Density-matrix bounds for H₂SiCHCHCH₂ as it twists about C1–C2, (4e, 4o)

The model geometry is planar Cs, with these bond lengths in Å: C1–C2 1.34; C2–C3 1.43; Si–C3 1.77; C1–H1 1.08; C1–H2 1.08; C2–H3 1.08; C3–H4 1.08; Si–H5 1.46; Si–H6 1.46. Angles: C3–C2–C1 124°, Si–C3–C2 125°, H3–C2–C1 119°, H1–C1–C2 122°, H2–C1–C2 121°, H4–C3–C2 115°, H5–Si–C3 123°, H6–Si–C3 125°. Dihedrals: Si–C3–C2–C1 180°, C3–C2–C1–H1 180°, H5–Si–C3–C2 180°. From there the two halves turn rigidly about C1–C2, until the dihedral H1–C1–C2–C3 is θ = 180°, 160°, 140°, 125°, 110°, 100° and 90°. At each point H is the Coulomb Hamiltonian of 4 electrons in the 4 natural orbitals of a singlet CASSCF/6-31G solution, with 17 inner orbitals kept full. This finite model is defined by its integrals in double precision, and its lower bounds say nothing about the continuum.

Orbitals at 180° (main atomic weights):
1: π(C–C); C2 2p 44%, C1 2p 27%
2: π(Si–C3); Si 3p 42%, C3 2p 27%
3: π*(Si–C3); Si 3p 46%, C3 2p 26%
4: π*(C–C); C2 2p 45%, C1 2p 26%

E(θ) is H's lowest singlet eigenvalue, in millihartree (mEh) from −405.839 hartree. The correlation energy will mean its depth below the restricted Hartree–Fock solution of H that is reached from Φ, the closed-shell determinant of these orbitals with most weight in that state. How do the lower bounds hold up along this path, and do MP2 or coupled cluster fall below them?

Energy bounds are rounded outwards (lower ones down, upper ones up), and MP2, CCSD and CCSD(T) energies towards E. The bounds' gaps, and the percentages that follow, come from the printed numbers, and are rounded up where marked ≤.

⟨H⟩ is linear in the one- and two-electron density matrices (the moments), so its minimum under conditions that every state obeys is a lower bound, here certified in interval arithmetic. The minimizing moments are called the optimum. With annihilators a, occupations n = a†a and their total N, ⟨B†B⟩ ≥ 0 for any linear combination B of monomials aa (D), a†a† (Q) or a†a (G). For aaa (T1) or a†aa (T2), the three-electron terms cancel in ⟨B†B + BB†⟩ ≥ 0. The moments are spin-invariant, and obey the sum rules ⟨X(N − 4)⟩ = ⟨XS_z⟩ = 0 for X = 1 or a†a.

Full CI gives the trial state Ψ, which is numerically exact, so the gaps below are the lower bounds' own slack.
θ | natural occupations | weight of Φ | correlation energy | E ≤
180° | 1.92 1.82 0.18 0.08 | 0.87 | 61.7 | −61.834
160° | 1.92 1.81 0.19 0.08 | 0.87 | 62.6 | −54.416
140° | 1.91 1.77 0.23 0.09 | 0.85 | 66.1 | −33.137
125° | 1.90 1.69 0.31 0.10 | 0.80 | 72.6 | −10.531
110° | 1.89 1.48 0.52 0.11 | 0.69 | 88.7 | 12.102
100° | 1.88 1.25 0.75 0.12 | 0.58 | 111 | 22.324
90° | 1.88 1.00 1.00 0.12 | 0.02 | 145 | 25.880
At 90°, Φ's low weight depends on the choice of orbitals: Ψ's leading configuration has two open shells, and mixing those gives a closed-shell determinant with at least half that configuration's weight.

Lower bounds, with each gap as a share of the correlation energy:
θ | DQ | DQG | DQG+T1 | DQG+T1+T2
180° | −88.1 (43%) | −64.04 (3.6%) | −61.887 (0.086%) | −61.835 (≤ 0.0017%)
160° | −81.2 (43%) | −56.71 (3.7%) | −54.475 (0.094%) | −54.417 (≤ 0.0016%)
140° | −63.5 (46%) | −35.68 (3.8%) | −33.229 (0.14%) | −33.138 (≤ 0.0016%)
125° | −54.3 (60%) | −12.94 (3.3%) | −10.685 (0.21%) | −10.532 (≤ 0.0014%)
110° | −60.1 (81%) | 9.81 (2.6%) | 11.868 (0.26%) | 12.101 (≤ 0.0012%)
100° | −64.1 (78%) | 20.08 (2.0%) | 22.308 (0.014%) | 22.323 (≤ 0.00091%)
90° | −65.3 (63%) | 24.026 (1.3%) | 25.879 (≤ 0.00069%) | 25.879 (≤ 0.00069%)
mean seconds | 0.03 | 0.06 | 0.07 | 0.2

Next is the DQG optimum, uncertified. An eigenvalue is the least value of a condition's mean square over B with coefficients of norm 1 (– if above −10⁻⁵).
θ | DQG gap | largest difference from Ψ's occupations | T1 eigenvalue | T2 eigenvalue | gap closed by T1
180° | 2.206 | 0.0044 | −0.0074 | −0.012 | 98%
160° | 2.294 | 0.0045 | −0.0071 | −0.012 | 97%
140° | 2.543 | 0.0050 | −0.0073 | −0.012 | 96%
125° | 2.409 | 0.015 | −0.0083 | −0.014 | 94%
110° | 2.292 | 0.0032 | −0.0092 | −0.014 | 90%
100° | 2.244 | 0.014 | −0.012 | −0.020 | 99.3%
90° | 1.854 | 0.0055 | −0.011 | −0.018 | 99.9%

At 180°, Ψ has the leading weights |2200⟩ 0.872, |2020⟩ 0.065, |1111⟩ 0.037 (digits are occupations of that point's natural orbitals, in order). The DQG optimum violates T1, for example on orbitals 1 [π(C–C)], 2 [π(Si–C3)] and 4 [π*(C–C)]. Take B₁ = a₄↑a₂↑a₁↓ and B₂ = a₄↓a₂↑a₁↑ (braces are anticommutators).
rounded mean of | Ψ | DQG
{B₁†, B₁} = n₁↓n₂↑n₄↑ + (1−n₁↓)(1−n₂↑)(1−n₄↑) = 1 − n₁↓ − n₂↑ − n₄↑ + n₁↓n₂↑ + n₁↓n₄↑ + n₂↑n₄↑ | 0.0116 | 0.0055
{B₂†, B₂} = n₁↑n₂↑n₄↓ + (1−n₁↑)(1−n₂↑)(1−n₄↓) | 0.0028 | 0.0021
{B₁†, B₂} = [n₂↑ + (1−n₂↑)]a†₁↓a†₄↑a₄↓a₁↑ = a†₁↓a†₄↑a₄↓a₁↑ | 0.0054 | 0.0065
In the last column the cross term's size exceeds the Cauchy–Schwarz limit √(0.0055×0.0021) = 0.0034. For B = B₁ − B₂, ⟨B†B + BB†⟩ = 0.0055 + 0.0021 − 2×0.0065 = −0.0054, against 0.0036 in Ψ. Alone, this 2×2 block gives E ≥ −63.763, closing 13% of the gap.

At 140°, where the DQG gap is largest in mEh, Ψ has the leading weights |2200⟩ 0.845, |2020⟩ 0.082, |1111⟩ 0.051. The DQG optimum violates T1, for example on orbitals 1 [π(C–C, Si–C)], 3 [π*(C1–C2, Si–C3)] and 4 [π*(C–C, Si–C)]. Take B₁ = a₃↓a₃↑a₁↑ and B₂ = a₄↓a₄↑a₁↑.
rounded mean of | Ψ | DQG
{B₁†, B₁} = n₁↑n₃↑n₃↓ + (1−n₁↑)(1−n₃↑)(1−n₃↓) = 1 − n₁↑ − n₃↑ − n₃↓ + n₁↑n₃↑ + n₁↑n₃↓ + n₃↑n₃↓ | 0.093 | 0.094
{B₂†, B₂} = n₁↑n₄↑n₄↓ + (1−n₁↑)(1−n₄↑)(1−n₄↓) | 0.007 | 0.005
{B₁†, B₂} = [n₁↑ + (1−n₁↑)]a†₃↑a†₃↓a₄↓a₄↑ = a†₃↑a†₃↓a₄↓a₄↑ | 0.023 | 0.031
In the last column the cross term's size exceeds the Cauchy–Schwarz limit √(0.094×0.005) = 0.022. For B = B₁ − 3B₂, ⟨B†B + BB†⟩ = 0.094 + 9×0.005 − 6×0.031 = −0.047, against 0.018 in Ψ. Alone, this 2×2 block gives E ≥ −35.41, closing 11% of the gap.

At 90°, Ψ has the leading weights |2110⟩ 0.884, |1111⟩ 0.045, |0112⟩ 0.033. The DQG optimum violates T1, for example on orbitals 1 [π(C2–C3, Si–C3)], 3 [nonbonding] and 4 [π*(C2–C3, Si–C3)]. Take B₁ = a₄↓a₄↑a₃↑, B₂ = a₃↑a₁↓a₁↑ and B₃ = a₄↑a₃↓a₁↑.
rounded mean of | Ψ | DQG
{B₁†, B₁} = n₃↑n₄↑n₄↓ + (1−n₃↑)(1−n₄↑)(1−n₄↓) = 1 − n₃↑ − n₄↑ − n₄↓ + n₃↑n₄↑ + n₃↑n₄↓ + n₄↑n₄↓ | 0.475 | 0.484
{B₂†, B₂} = n₁↑n₁↓n₃↑ + (1−n₁↑)(1−n₁↓)(1−n₃↑) | 0.475 | 0.482
{B₃†, B₃} = n₁↑n₃↓n₄↑ + (1−n₁↑)(1−n₃↓)(1−n₄↑) | 0.030 | 0.021
{B₁†, B₂} = [n₃↑ + (1−n₃↑)]a†₄↑a†₄↓a₁↓a₁↑ = a†₄↑a†₄↓a₁↓a₁↑ | −0.176 | −0.199
{B₁†, B₃} = −[n₄↑ + (1−n₄↑)]a†₃↑a†₄↓a₃↓a₁↑ = −a†₃↑a†₄↓a₃↓a₁↑ | 0.097 | 0.097
{B₂†, B₃} = [n₁↑ + (1−n₁↑)]a†₁↓a†₃↑a₄↑a₃↓ = a†₁↓a†₃↑a₄↑a₃↓ | −0.097 | −0.097
For B = B₁ − B₂ − 6B₃, the last column gives ⟨B†B + BB†⟩ = 0.484 + 0.482 + 36×0.021 + 2×0.199 − 12×0.097 − 12×0.097 = −0.208, against 0.054 in Ψ. Alone, this 3×3 block gives E ≥ 24.916, closing 48% of the gap.

MP2, CCSD (iterated from the CISD amplitudes) and CCSD(T) are floating-point values for the same H, on the restricted Hartree–Fock solution that Φ relaxes to. A value below a lower bound is marked with the first rung that shows it. Unmarked values lie above E.
θ | HOMO–LUMO gap (hartree) | MP2 | CCSD | CCSD(T)
180° | 0.35 | −30.7 | −61.909 < DQG+T1 | −62.005 < DQG+T1
160° | 0.35 | −22.4 | −54.553 < DQG+T1 | −54.63 < DQG+T1
140° | 0.33 | 2.2 | −33.54 < DQG+T1 | −33.60 < DQG+T1
125° | 0.31 | 31.2 | −11.51 < DQG+T1 | −11.53 < DQG+T1
110° | 0.27 | 68.9 | 9.9 < DQG+T1 | 9.9 < DQG+T1
100° | 0.24 | 98.6 | 19.0 < DQG | 18.7 < DQG
90° | 0.20 | 129.2 | 20.7 < DQG | 20.1 < DQG
CCSD is below this H's exact energy at 180°, 160°, 140°, 125°, 110°, 100° and 90°, at 90° by at least 25.879 − 20.7 = 5.179 mEh (3.6% of the correlation energy). CCSD(T) is below this H's exact energy at 180°, 160°, 140°, 125°, 110°, 100° and 90°, at 90° by at least 25.879 − 20.1 = 5.779 mEh (4.0% of the correlation energy).

One point's lower bound and another's upper bound enclose E(90°) − E(180°), which the trial energies put at 87.714.
conditions | at least | at most | width over that
DQG | 24.026 − (−61.834) = 85.86 | 25.880 − (−64.04) = 89.92 | 4.6%
DQG+T1 | 25.879 − (−61.834) = 87.713 | 25.880 − (−61.887) = 87.767 | 0.062%
DQG+T1+T2 | 25.879 − (−61.834) = 87.713 | 25.880 − (−61.835) = 87.715 | 0.0023%
DQG proves that 180° is the lowest of these points in this orbital space, whereas DQ cannot rule out 160°, 140°, 100° or 90°.